A ground-state mean from energy bounds: a multi-spin Ising model in a transverse field on an infinite decorated chain of three sites per cell

Each site has a spin ½ with Pauli matrices X, Y, Z, and a string is a product of these. H is the sum of h over all shifts of the site numbers by multiples of 3. Its ground-state energy is e₀ for each copy of h. Enclose ⟨O⟩ in any ground state that those shifts leave unchanged, for
  (a) h = −Z₂Z₃Z₅Z₆ − 2Z₃Z₄Z₆ − X₁ − 4X₂ − X₃
    O = Z₂Z₃Z₅Z₆
  (b) h = 4Z₂Z₃Z₅Z₆ + 2Z₃Z₄Z₆ − 5X₁ − 4X₂ − 5X₃
    O = −Z₂Z₃Z₅Z₆
  (c) h = 2Z₂Z₃Z₅Z₆ + 2Z₃Z₄Z₆ − 5X₁ − 5X₂ − 5X₃
    O = −Z₃Z₄Z₆

Bounds are rounded outwards (lower ones down, upper ones up). Percentages come from the rounded numbers as printed.

(a) For an upper bound, start from the state with X₁ = X₂ = X₃ = 1, repeated every three sites. With c = cos θ and s = sin θ, U = exp(iθG/2) has U†PU = cP + i·sPG if P anticommutes with G. Apply U, with all its repeats, for
  G = Z₃Y₄Z₆, c₁ = 4/5, s₁ = 3/5
Only products of the fixed strings have nonzero means in the starting state, so ⟨Z₂Z₃Z₅Z₆⟩ = 0, ⟨Z₃Z₄Z₆⟩ = s₁ = 3/5, ⟨X₁⟩ = c₁ = 4/5, ⟨X₂⟩ = 1, ⟨X₃⟩ = c₁² = 16/25. This gives ⟨h⟩ = −2·(3/5) − 4/5 − 4 − 16/25 = −6.64.

From here on, consider only states that H's shifts leave unchanged, so that a string and its shifts have the same mean. If K = h + λO has ⟨K⟩ ≥ L in every such state, then in a ground state λ⟨O⟩ is at least L minus the trial energy.

For λ = 3/2, K = (1/2)Z₂Z₃Z₅Z₆ − 2Z₃Z₄Z₆ − X₁ − 4X₂ − X₃. On any set of mutually anticommuting strings P, Σ⟨P⟩² ≤ 1, because the operator Σ⟨P⟩P has the mean Σ⟨P⟩² and squares to that same number. These inequalities can be added with weights. The weighted sets
  1 × {Z₃Z₄Z₆, X₃}
  1 × {Z₃Z₄Z₆, X₄}
  3 × {Z₂Z₃Z₅Z₆, X₂}
add up to 3⟨Z₂Z₃Z₅Z₆⟩² + 2⟨Z₃Z₄Z₆⟩² + ⟨X₁⟩² + 3⟨X₂⟩² + ⟨X₃⟩² ≤ 5. By Cauchy–Schwarz, with each squared coupling divided by its coefficient in that sum,
  ⟨K⟩² ≤ 5·((1/4)/3 + 4/2 + 1 + 16/3 + 1) = 565/12,
so ⟨O⟩ ≥ (−√(565/12) + 6.64)/(3/2) ≥ −0.148.

For λ = −2, K = −3Z₂Z₃Z₅Z₆ − 2Z₃Z₄Z₆ − X₁ − 4X₂ − X₃. The weighted sets
  2 × {Z₃Z₄Z₆, X₃}
  2 × {Z₃Z₄Z₆, X₄}
  7 × {Z₂Z₃Z₅Z₆, X₂}
add up to 7⟨Z₂Z₃Z₅Z₆⟩² + 4⟨Z₃Z₄Z₆⟩² + 2⟨X₁⟩² + 7⟨X₂⟩² + 2⟨X₃⟩² ≤ 11. By Cauchy–Schwarz,
  ⟨K⟩² ≤ 11·(9/7 + 4/4 + 1/2 + 16/7 + 1/2) = 429/7,
so ⟨O⟩ ≤ (√(429/7) − 6.64)/2 ≤ 0.595.

Hence −0.148 ≤ ⟨O⟩ ≤ 0.595, which is 37% of [−1, 1]. Numerically (uncertified, on a ring of 12 sites) ⟨O⟩ ≈ 0.114.

(b) For an upper bound, start from the state with X₁ = X₂ = X₃ = X₄ = X₅ = X₆ = 1, repeated every six sites. Apply U, with all its repeats, in turn for
  G = Z₂Z₃Y₅Z₆, c₁ = 40/41, s₁ = −9/41
  G = Z₅Z₆Y₈Z₉, c₂ = 40/41, s₂ = −9/41
Then ⟨Z₂Z₃Z₅Z₆⟩ = s₁c₂ = −360/1681, ⟨Z₃Z₄Z₆⟩ = ⟨Z₆Z₇Z₉⟩ = 0, ⟨X₁⟩ = ⟨X₄⟩ = 1, ⟨X₂⟩ = ⟨X₃⟩ = ⟨X₅⟩ = ⟨X₆⟩ = c₁c₂ = 1600/1681, ⟨Z₅Z₆Z₈Z₉⟩ = c₁s₂ = −360/1681. The terms of h and of its shift by 3 give e₀ ≤ [4·(−360/1681) − 5 − 4·(1600/1681) − 5·(1600/1681) + 4·(−360/1681) − 5 − 4·(1600/1681) − 5·(1600/1681)]/2 ≤ −14.4229.

For λ = 4, K = 2Z₃Z₄Z₆ − 5X₁ − 4X₂ − 5X₃. The weighted sets
  3 × {X₂}
  4 × {Z₃Z₄Z₆, X₃}
  4 × {Z₃Z₄Z₆, X₄}
add up to 8⟨Z₃Z₄Z₆⟩² + 4⟨X₁⟩² + 3⟨X₂⟩² + 4⟨X₃⟩² ≤ 11. By Cauchy–Schwarz,
  ⟨K⟩² ≤ 11·(4/8 + 25/4 + 16/3 + 25/4) = 605/3,
so ⟨O⟩ ≥ (−√(605/3) + 14.4229)/4 ≥ 0.055.

For λ = −4, K = 8Z₂Z₃Z₅Z₆ + 2Z₃Z₄Z₆ − 5X₁ − 4X₂ − 5X₃. The weighted sets
  4 × {Z₃Z₄Z₆, X₄}
  4 × {Z₂Z₃Z₅Z₆, X₂}
  5 × {Z₂Z₃Z₅Z₆, X₃}
add up to 9⟨Z₂Z₃Z₅Z₆⟩² + 4⟨Z₃Z₄Z₆⟩² + 4⟨X₁⟩² + 4⟨X₂⟩² + 5⟨X₃⟩² ≤ 13. By Cauchy–Schwarz,
  ⟨K⟩² ≤ 13·(64/9 + 4/4 + 25/4 + 16/4 + 25/5) = 10933/36,
so ⟨O⟩ ≤ (√(10933/36) − 14.4229)/4 ≤ 0.751.

Hence 0.055 ≤ ⟨O⟩ ≤ 0.751, which is 35% of [−1, 1]. Numerically ⟨O⟩ ≈ 0.259.

(c) For an upper bound, take the state with X₁ = X₂ = X₃ = 1, repeated every three sites. Only products of the fixed strings have nonzero means, so ⟨Z₂Z₃Z₅Z₆⟩ = ⟨Z₃Z₄Z₆⟩ = 0. This gives ⟨h⟩ = −5 − 5 − 5 = −15.

For λ = 3, K = 2Z₂Z₃Z₅Z₆ − Z₃Z₄Z₆ − 5X₁ − 5X₂ − 5X₃. The weighted sets
  1 × {Z₃Z₄Z₆, X₄}
  1 × {Z₂Z₃Z₅Z₆, X₂}
  1 × {Z₂Z₃Z₅Z₆, X₃}
add up to 2⟨Z₂Z₃Z₅Z₆⟩² + ⟨Z₃Z₄Z₆⟩² + ⟨X₁⟩² + ⟨X₂⟩² + ⟨X₃⟩² ≤ 3. By Cauchy–Schwarz,
  ⟨K⟩² ≤ 3·(4/2 + 1 + 25 + 25 + 25) = 234,
so ⟨O⟩ ≥ (−√234 + 15)/3 ≥ −0.100.

For λ = −4, K = 2Z₂Z₃Z₅Z₆ + 6Z₃Z₄Z₆ − 5X₁ − 5X₂ − 5X₃. The weighted sets
  1 × {Z₃Z₄Z₆, X₃}
  1 × {Z₃Z₄Z₆, X₄}
  1 × {Z₂Z₃Z₅Z₆, X₂}
add up to ⟨Z₂Z₃Z₅Z₆⟩² + 2⟨Z₃Z₄Z₆⟩² + ⟨X₁⟩² + ⟨X₂⟩² + ⟨X₃⟩² ≤ 3. By Cauchy–Schwarz,
  ⟨K⟩² ≤ 3·(4 + 36/2 + 25 + 25 + 25) = 291,
so ⟨O⟩ ≤ (√291 − 15)/4 ≤ 0.515.

Hence −0.100 ≤ ⟨O⟩ ≤ 0.515, which is 31% of [−1, 1]. Numerically ⟨O⟩ ≈ 0.135.